A waveguide of width 5 with three bulges

x | 0 | 4 | 6 | 8 | 10 | 11 | 13 | 15 | 19 | 21 | 25 | 26
ceiling | 5 | 6 | 3 | 3 | 4 | 7 | 4 | 3 | 6 | 9 | 8 | 5
floor | 0 | 0 | 0 | 0 | 0 | 0 | 0 | 0 | 0 | 0 | 0 | 0

Two hard walls run straight between these heights, and level beyond them. Bound the eigenvalues λₙ of −∇² below the continuum.

Bounds are rounded outwards (lower ones down, upper ones up), and all levels with the potential V are rounded down. Gaps and percentages come from the printed numbers.

The continuum's edge is π²/25 = 0.3947842. A cross-section of width w costs at least V = π²/w², so the lowest level of −f″ + Vf is a lower bound. Trial states f(x) times the local transverse ground state instead see W = V + (π²(a² + ab + b²)/3 + (a − b)²/4)/w², where a and b are the floor's and ceiling's slopes. So every level of −f″ + Wf is an upper bound (Born–Huang).

x | w | a, b | Ww²
0 to 4 | 5 to 6 | 0, 1/4 | 49π²/48 + 1/64 = 10.09
4 to 6 | 6 to 3 | 0, −3/2 | 7π²/4 + 9/16 = 17.83
6 to 8 | 3 | 0, 0 | π² = 9.870
8 to 10 | 3 to 4 | 0, 1/2 | 13π²/12 + 1/16 = 10.75
10 to 11 | 4 to 7 | 0, 3 | 4π² + 9/4 = 41.73
11 to 13 | 7 to 4 | 0, −3/2 | 7π²/4 + 9/16 = 17.83
13 to 15 | 4 to 3 | 0, −1/2 | 13π²/12 + 1/16 = 10.75
15 to 19 | 3 to 6 | 0, 3/4 | 19π²/16 + 9/64 = 11.86
19 to 21 | 6 to 9 | 0, 3/2 | 7π²/4 + 9/16 = 17.83
21 to 25 | 9 to 8 | 0, −1/4 | 49π²/48 + 1/64 = 10.09
25 to 26 | 8 to 5 | 0, −3 | 4π² + 9/4 = 41.73

At the energy edge − κ², the solution that decays on the left starts with f′/f = κ. By Sturm, a level lies lower exactly if f has a node or ends with f′/f < −κ. In unit steps, integrate with each step's least V at κ = 0.43, and with its largest W at κ = 0.24. The integration carries unrounded values.

to x | w there | least V | f′/f | largest W | f′/f
1 | 21/4 | 0.358 | 0.405 | 0.404 | 0.247
2 | 11/2 | 0.326 | 0.372 | 0.366 | 0.221
3 | 23/4 | 0.299 | 0.337 | 0.334 | 0.178
4 | 6 | 0.274 | 0.300 | 0.305 | 0.124
5 | 9/2 | 0.274 | 0.281 | 0.881 | 0.530
6 | 3 | 0.487 | 0.426 | 1.982 | 1.203
7 | 3 | 1.097 | 0.839 | 1.097 | 0.922
8 | 3 | 1.097 | 0.925 | 1.097 | 0.880
9 | 7/2 | 0.806 | 0.802 | 1.195 | 0.919
10 | 4 | 0.617 | 0.680 | 0.878 | 0.774
11 | 7 | 0.201 | 0.399 | 2.608 | 1.460
12 | 11/2 | 0.201 | 0.279 | 0.590 | 0.721
13 | 4 | 0.326 | 0.308 | 1.115 | 0.852
14 | 7/2 | 0.617 | 0.525 | 0.878 | 0.761
15 | 3 | 0.806 | 0.712 | 1.195 | 0.898
16 | 15/4 | 0.702 | 0.704 | 1.318 | 0.977
17 | 9/2 | 0.487 | 0.582 | 0.843 | 0.768
18 | 21/4 | 0.358 | 0.465 | 0.586 | 0.583
19 | 6 | 0.274 | 0.363 | 0.430 | 0.430
20 | 15/2 | 0.175 | 0.240 | 0.495 | 0.412
21 | 9 | 0.122 | 0.120 | 0.317 | 0.277
22 | 35/4 | 0.122 | 0.026 | 0.132 | 0.043
23 | 17/2 | 0.129 | −0.056 | 0.140 | −0.161
24 | 33/4 | 0.137 | −0.139 | 0.148 | −0.438
25 | 8 | 0.145 | −0.239 | 0.158 | −1.178
26 | 5 | 0.154 | −0.392 | 1.669 | −1.419

The first ends above −0.43 with no node, so no level is below 0.2098. The second ends below −0.24, so λ₁ ≤ 0.3372. These and finer steps give these levels, where with V only the first is a bound:

step | levels with V | with W
1 | 0.2117, 0.38810, 0.39244 | 0.3317
1/4 | 0.2232, 0.394269 | 0.3019
1/32 | 0.2272, 0.3947826 | 0.2948

Cutting off a lead 1.5 widths down with a Robin wall of coefficient κ leaves a tail that costs at least its threshold minus κ². So λₙ is at least the smaller of that and the cut region's n-th level, which finite elements bound by Lehmann–Goerisch. The same functions, with tails that decay at the rate κ, give upper bounds. Binding is the edge minus the upper bound.

n | κ | lower | upper | binding/edge | gap/binding
1 | 0.3573 | 0.267043 | 0.267048 | 32.4% | 0.0039%

Neumann cuts at x = 0 and 26 leave level 2 at or above 0.4161, so exactly one level lies below the edge. Of the binding energy of λ₁, in steps of 1/32, V gives 131%, and W gives 78%. The stepped V also has one spurious level.